Seven neutrons in the 0g9/2 shell with a quadrupole force: bounds on the lowest I = 9/2 level

Seven neutrons occupy one j = 9/2 orbit, a finite basis of 10 states. In MeV,
H = −n₀ − 0.65 n₂ − 0.02 n₄ + 0.48 n₆ + 0.18 n₈,
where n_J counts the pairs of angular momentum J = 0, 2, …, 8. The pair energies are those of a pure quadrupole–quadrupole attraction, rounded. Bound E, the lowest of the two levels with total spin I = 9/2.

Bounds are rounded outwards (lower ones down, upper ones up), and the certificate's collected terms down. Gaps and percentages come from the printed numbers.

⟨H⟩ depends only on the mean n_J ≥ 0, so minimizing it under any conditions that every state obeys bounds E from below. There are 7·6/2 = 21 pairs, so E ≥ 21·(−1) = −21. Written as a sum over pairs, I² fixes X = 6 n₂ + 20 n₄ + 42 n₆ + 72 n₈ at I(I + 1) + 7·5·j(j + 1) = 99/4 + 3465/4 = 891. These sum rules give −6.40, at n₀ = 69/8 and n₈ = 99/8.

The square of the rank-k multipole operator (k = 2, …, 9) can't be negative. Recoupled into pairs, it is G_k = 7 + 2 Σ R_k(J) n_J ≥ 0, with R_k(J) = −10{9/2 9/2 J; 9/2 9/2 k} (a 6j symbol). The three holes form pairs too. In a channel of w = 2J + 1 states, reordering the operators counts h_J = n_J + w(1 − 2·7/10) ≥ 0 of them, so n₀ ≥ 2/5, n₂ ≥ 2, n₄ ≥ 18/5, n₆ ≥ 26/5 and n₈ ≥ 34/5. With v particles unpaired (the seniority), the quasi-spin Casimir gives n₀ = (7 − v)(5 − v)/20. The levels divide into 1 with v = 1 and 1 with v = 3, so n₀ ≤ 6/5.

Of these 14 inequalities the minimum violates eight. Each step imposes the violated one that raises the bound most. Only the closest runners-up are named, and bounds come from the unrounded minima.
1. G₃ = 7 − (858 n₀ + 299 n₂ − 347 n₄ − 160 n₆ + 420 n₈)/429 is −22.4 there. Imposing G₃ ≥ 0 gives E ≥ −0.87, at n₂ ≈ 3.92, n₄ ≈ 6.97 and n₈ ≈ 10.11. In its place, G₉ (which was −10) would give −1.59, n₆ ≥ 26/5 would give −2.29 and n₄ ≥ 18/5 would give −4.05.
2. Imposing n₆ ≥ 26/5 gives E ≥ 0.80, at n₂ ≈ 4.76, n₄ ≈ 2.90, n₆ = 26/5 and n₈ ≈ 8.14. In its place, G₄ (which was −7.3) would give 0.16, n₀ ≥ 2/5 would give −0.83 and G₈ (which was −0.53) would give −0.84.
3. Imposing n₄ ≥ 18/5 gives E ≥ 0.90, at n₀ ≈ 0.824, n₂ ≈ 3.31, n₄ = 18/5, n₆ = 26/5 and n₈ = 613/76. In its place, n₀ ≥ 2/5 would give 0.85.
Now all 14 hold. For a certificate, subtract the conditions with rounded multipliers, collect terms, and give all 21 pairs the lowest coefficient:
H ≥ H − 0.2066 G₃ − 0.4244 h₆ − 0.1304 h₄ − 0.01346 (X − 891)
≥ 13.2229 − 0.5868 n₀ − 0.5868 n₂ − 0.5868 n₄ − 0.5868 n₆ − 0.5869 n₈
≥ 13.2229 − 21·0.5869 ≥ 0.89. The unrounded certificate, which isn't printed, proves the stronger 0.90.
Leaving out one group at a time, the linear program falls to 0.33 without the hole pairs and to 0.79 without the odd-rank G_k, and can spare seniority or the even-rank G_k.

Trial states in this sector bound E from above. The one of seniority 1, with n_J ≈ 1.20, 2.25, 4.05, 5.85, 7.65, gives E ≤ 1.45. The best I = 9/2 vector in 7 determinants (4 ms), with n_J ≈ 1.15, 2.17, 4.47, 5.43, 7.79, gives E ≤ 1.37. (A state of greatest G₂ does as well, to two decimals.) The best vector's excess of 0.48 MeV over 0.89 comes from the certificate's terms (multiplier times value in the unrounded state), led by 0.2066·1.21 for G₃ (52%), 0.1304·0.867 for h₄ (24%) and 0.4244·0.232 for h₆ (21%). The other 3% is rounding and smaller terms.

For O of the form a†a†a† (T1) or a†a†a (T2), the three-body terms of O†O + OO† ≥ 0 cancel, which leaves 22 matrix conditions on the n_J, of size ≤ 5. Step 3 violates four, above all T2 at rank 3/2. That one implies −164 n₀ − 68 n₂ + 190 n₄ + 93 n₆ − 111 n₈ ≥ 0, where step 3 has −88, and this cut alone gives 1.01. With all 22, a minimum (uncertified) has n_J ≈ 1.20, 2.40, 4.24, 5.20, 7.96.
conditions | E ≥ | gap | time
sum rules | −6.40 | 863% | <1 ms
linear program | 0.90 | 52% | <1 ms
+ T1 | 0.90 | 52% | 10 ms
+ T2 | 1.08 | 32% | 30 ms
Gaps to the upper bound are shares of the 0.90 MeV of binding below 2.27, the mean energy of all states. So 1.08 ≤ E ≤ 1.37 MeV, with the lower bound from the T2 row, whose own certificate isn't printed.

Nearby spins have these numbers of levels, two lower bounds and upper bound.
I | levels | linear program | + T1, T2 | E ≤
3/2 | 1 | 0.75 | 0.99 | 2.30
5/2 | 1 | 0.81 | 0.96 | 2.16
7/2 | 1 | 0.90 | 1.03 | 1.10
9/2 | 2 | 0.90 | 1.08 | 1.37
11/2 | 1 | 1.15 | 1.27 | 1.93
13/2 | 1 | 1.31 | 1.48 | 1.93
15/2 | 1 | 1.50 | 1.72 | 2.99
17/2 | 1 | 1.72 | 2.00 | 2.47
The ground state lies at or below 1.10. Run on all 9 possible spins, listed or not, the linear program leaves I ≤ 9/2 for it, the least bound among the rest being 1.15 at I = 11/2. Adding T1 and T2 excludes no more.